Torsional levels of pyrrole-2-thiol

Let φ be the N–C–S–H dihedral angle of pyrrole-2-thiol (SMILES Sc1ccc[nH]1). In cm⁻¹, on 2π-periodic functions,

H = −F d²/dφ² + V, F = 9.82, V = 729 + 102 cos φ + 750 cos 2φ + 74 cos 3φ + 22 cos 4φ + 14 cos 5φ.

V was fitted to MP2/def2-TZVP energies along a relaxed scan (rms error 7 cm⁻¹), and F to the inverse reduced moment of inertia; the rounded numbers define H. Let E₀ < E₁ < … be the levels whose states are even in φ. Bound the ground level E₀ and the spacings above it, and find what they prove about the shape of pyrrole-2-thiol. All claims are about this model, not about experiment.

Bounds, including derived ones, the tabulated min U and any figure marked "at least", are rounded outwards (lower ones down, upper ones up). Percentages come from the printed numbers.

Between 0° and 180°, V peaks at 0° (1691.0) and 180° (1311.0). The well at 89° has V = 0.53 and V″ = 2649.7, so its harmonic quantum is √(2·9.82·2649.7) = 228.12 and its harmonic ground level 114.59.

For any S(φ), Barta's inequality with exp S gives E₀ ≥ min U, where U = V − 9.82(S″ + S′²). A cosine series S makes U a polynomial in cos φ, whose minimum is checked by Sturm's theorem.

S = 0.222 cos φ − 2.8 cos 2φ gives U ≈ 574.78 + 116.39 cos φ + 640.26 cos 2φ + 61.79 cos 3φ + 175.98 cos 4φ + 14.00 cos 5φ, with the minima 107.62 at 78° and 107.62 at 102°.

S = 0.17867 cos φ − 3.6651 cos 2φ − 0.0099 cos 3φ − 0.20364 cos 4φ gives a U with the minima 112.534 at 71°, 112.527 at 92° and 112.526 at 112°.

S = 0.052926 cos φ − 4.06013 cos 2φ − 0.070018 cos 3φ − 0.36132 cos 4φ − 0.01202 cos 5φ − 0.027505 cos 6φ gives a U with the minima 113.0075 at 64°, 113.0077 at 82°, 113.0074 at 99° and 113.0076 at 118°.

cosines in S | best min U found | distance to the upper bound 113.080072, relative to the zero-point energy 113 | time
1 | 0.5 | 99.6% | 60 ms
2 | 107.6 | 4.8% | 100 ms
3 | 107.6 | 4.8% | 100 ms
4 | 112.52 | 0.50% | 200 ms
6 | 113.007 | 0.065% | 300 ms
8 | 113.066 | 0.012% | 400 ms
12 | 113.07916 | 0.00081% | 0.99 s

Excited levels need another argument. Keep cos mφ for m ≤ M. Within the omitted waves H ≥ 9.82m², and only the first 5 of them couple back, so a finite matrix bounds every level from below. That floor passes E₁ only from m ≈ √(334.8/9.82) = 5.8. The upper ends are Ritz values, and the results after this table use M = 20.

M | E₀ | E₁ | time
4 | [23, 134] | [51, 552] | 5 ms
8 | [112.91, 113.27] | [320, 342] | 8 ms
12 | [113.08001, 113.08022] | [334.762, 334.790] | 10 ms
16 | [113.080071, 113.080072] | [334.772325, 334.772330] | 10 ms
20 | [113.080071, 113.080072] | [334.772325, 334.772326] | 20 ms

In this table Barta's bound with 4 cosines is passed at M = 8. The lowest harmonic level, 114.59, is too high by at least 1.5.

With E₁ in [334.772325, 334.772326], the spacing E₁ − E₀ is 221.69 to 221.70. The same truncation works in the other sector, where the bounds are subtracted before rounding. Among sin mφ, the lowest level is 1.175×10⁻⁷ to 1.190×10⁻⁷ above E₀. E₀ is about 1197.9 below the lowest peak, at 180°.

Gaps and ratios use the printed bounds unless stated. Intermediate decimals and uncertified values are each rounded from full precision.